Overlapping pair projectors on a sawtooth ring of three triangles

Each site has d states, and Pᵢⱼ projects two sites on the pair state (i,j) = Σₖ|kk⟩/√d. Enclose the lowest eigenvalue E₀ of
  (a) H = −3P₁₂ − 2P₁₃ − 2P₁₅ − 3P₁₆ − 3P₂₃ − 3P₃₄ − 2P₃₅ − 3P₄₅ − 3P₅₆, with d = 4
  (b) H = −2P₁₂ − 3P₁₃ − 3P₁₅ − 2P₁₆ − 2P₂₃ − 2P₃₄ − 3P₃₅ − 3P₄₅ − 3P₅₆, with d = 3
  (c) H = −P₁₂ − 2P₁₃ − 2P₁₅ − P₁₆ − P₂₃ − P₃₄ − 2P₃₅ − P₄₅ − P₅₆, with d = 3

Bounds, including intermediate ones, are rounded outwards (lower ones down, upper ones up). Percentages come from the rounded numbers as printed.

(a) Giving each term its own lowest eigenvalue, E₀ ≥ −24. Two projectors that share a site obey PP′P = P/d², so their ranges overlap by 1/d. Divide each bond's coupling into weights w for its two ends. Around one site, Σ wP is then at most the top eigenvalue of the Gram matrix with diagonal w and other entries √(ww′)/d. That matrix is diagonal plus rank one, so a number λ, no less than any w, is at least that eigenvalue if Σ w/(dλ − (d − 1)w) ≤ 1. Split −H into the left sides of
  3P₁₂ + P₁₃ + P₁₅ + 3P₁₆ ≤ 4.03, as 3/7.12 + 1/13.12 + 1/13.12 + 3/7.12 ≤ 0.9952
  P₁₃ + 3P₂₃ + 3P₃₄ + P₃₅ ≤ 4.03, as 1/13.12 + 3/7.12 + 3/7.12 + 1/13.12 ≤ 0.9952
  P₁₅ + P₃₅ + 3P₄₅ + 3P₅₆ ≤ 4.03, as 1/13.12 + 1/13.12 + 3/7.12 + 3/7.12 ≤ 0.9952
So E₀ ≥ −12.09.

For an upper bound, take 2a + 2b + c with a = (1,2)(3,4)(5,6), b = (1,6)(2,3)(4,5), c = (1,2)(3,6)(4,5). Two such products, drawn together, form loops, and overlap by d^(loops − pairs). Pᵢⱼ multiplies that by 1 if i and j are an odd number of steps apart on a loop, by 1/d if an even number, and by 1/d² if on different loops. So
  ⟨a|H|a⟩ = −(9 + 15/16) = −159/16
  ⟨a|b⟩ = 1/16, ⟨a|H|b⟩ = −(1/16)(18 + 6/4) = −39/32
  ⟨a|c⟩ = 1/4, ⟨a|H|c⟩ = −(1/4)(12 + 2/4 + 10/16) = −105/32
  ⟨b|H|b⟩ = −(9 + 15/16) = −159/16
  ⟨b|c⟩ = 1/4, ⟨b|H|c⟩ = −(1/4)(12 + 2/4 + 10/16) = −105/32
  ⟨c|H|c⟩ = −(6 + 18/16) = −57/8
and ⟨H⟩ = [4·(−159/16) + 8·(−39/32) + 4·(−105/32) + 4·(−159/16) + 4·(−105/32) − 57/8]/[4 + 8·(1/16) + 4·(1/4) + 4 + 4·(1/4) + 1] = −981/92 ≤ −10.6630.

Hence −12.09 ≤ E₀ ≤ −10.6630, a gap of 16% of the trial energy's depth below the spectrum's mean (at −3/2). Numerically (uncertified) E₀ ≈ −11.3132, so the lower bound has 54% of the slack.

(b) Term by term, E₀ ≥ −23. Split −H into the left sides of
  2P₁₂ + (3/2)P₁₃ + P₁₅ + 2P₁₆ ≤ 3.35, as 2/6.05 + 1.5/7.05 + 1/8.05 + 2/6.05 ≤ 0.9982
  (3/2)P₁₃ + 2P₂₃ + 2P₃₄ + P₃₅ ≤ 3.35, as 1.5/7.05 + 2/6.05 + 2/6.05 + 1/8.05 ≤ 0.9982
  2P₁₅ + 2P₃₅ + 3P₄₅ + 3P₅₆ ≤ 5.1, as 2/11.3 + 2/11.3 + 3/9.3 + 3/9.3 ≤ 0.9992
So E₀ ≥ −59/5 = −11.8.

For an upper bound, take 2a + 2b + c with a = (1,2)(3,4)(5,6), b = (1,6)(2,3)(4,5), c = (1,3)(2,4)(5,6). So
  ⟨a|H|a⟩ = −(7 + 16/9) = −79/9
  ⟨a|b⟩ = 1/9, ⟨a|H|b⟩ = −(1/9)(14 + 9/3) = −17/9
  ⟨a|c⟩ = 1/3, ⟨a|H|c⟩ = −(1/3)(10 + 2/3 + 11/9) = −107/27
  ⟨b|H|b⟩ = −(7 + 16/9) = −79/9
  ⟨b|c⟩ = 1/9, ⟨b|H|c⟩ = −(1/9)(16 + 7/3) = −55/27
  ⟨c|H|c⟩ = −(6 + 17/9) = −71/9
and ⟨H⟩ = [4·(−79/9) + 8·(−17/9) + 4·(−107/27) + 4·(−79/9) + 4·(−55/27) − 71/9]/[4 + 8·(1/9) + 4·(1/3) + 4 + 4·(1/9) + 1] = −211/21 ≤ −10.0476.

Hence −11.8 ≤ E₀ ≤ −10.0476, a gap of 23% of the trial energy's depth below the spectrum's mean (at −23/9). Numerically E₀ ≈ −11.3786, so the upper bound has 76% of the slack.

(c) Term by term, E₀ ≥ −12. Split −H into the left sides of
  P₁₂ + P₁₃ + P₁₅ + P₁₆ ≤ 2, as 1/4 + 1/4 + 1/4 + 1/4 = 1
  P₁₃ + P₂₃ + P₃₄ + P₃₅ ≤ 2, as 1/4 + 1/4 + 1/4 + 1/4 = 1
  P₁₅ + P₃₅ + P₄₅ + P₅₆ ≤ 2, as 1/4 + 1/4 + 1/4 + 1/4 = 1
So E₀ ≥ −6.

For an upper bound, take a + b + c with a = (1,2)(3,4)(5,6), b = (1,3)(2,6)(4,5), c = (1,5)(2,6)(3,4). So
  ⟨a|H|a⟩ = −(3 + 9/9) = −4
  ⟨a|b⟩ = 1/9, ⟨a|H|b⟩ = −(1/9)(8 + 4/3) = −28/27
  ⟨a|c⟩ = 1/3, ⟨a|H|c⟩ = −(1/3)(5 + 1/3 + 6/9) = −2
  ⟨b|H|b⟩ = −(3 + 9/9) = −4
  ⟨b|c⟩ = 1/3, ⟨b|H|c⟩ = −(1/3)(6 + 2/3 + 4/9) = −64/27
  ⟨c|H|c⟩ = −(3 + 9/9) = −4
and ⟨H⟩ = [−4 + 2·(−28/27) + 2·(−2) − 4 + 2·(−64/27) − 4]/[1 + 2·(1/9) + 2·(1/3) + 1 + 2·(1/3) + 1] = −616/123 ≤ −5.0081.

Hence −6 ≤ E₀ ≤ −5.0081, a gap of 27% of the trial energy's depth below the spectrum's mean (at −4/3). Numerically E₀ ≈ −5.8403, so the upper bound has 84% of the slack.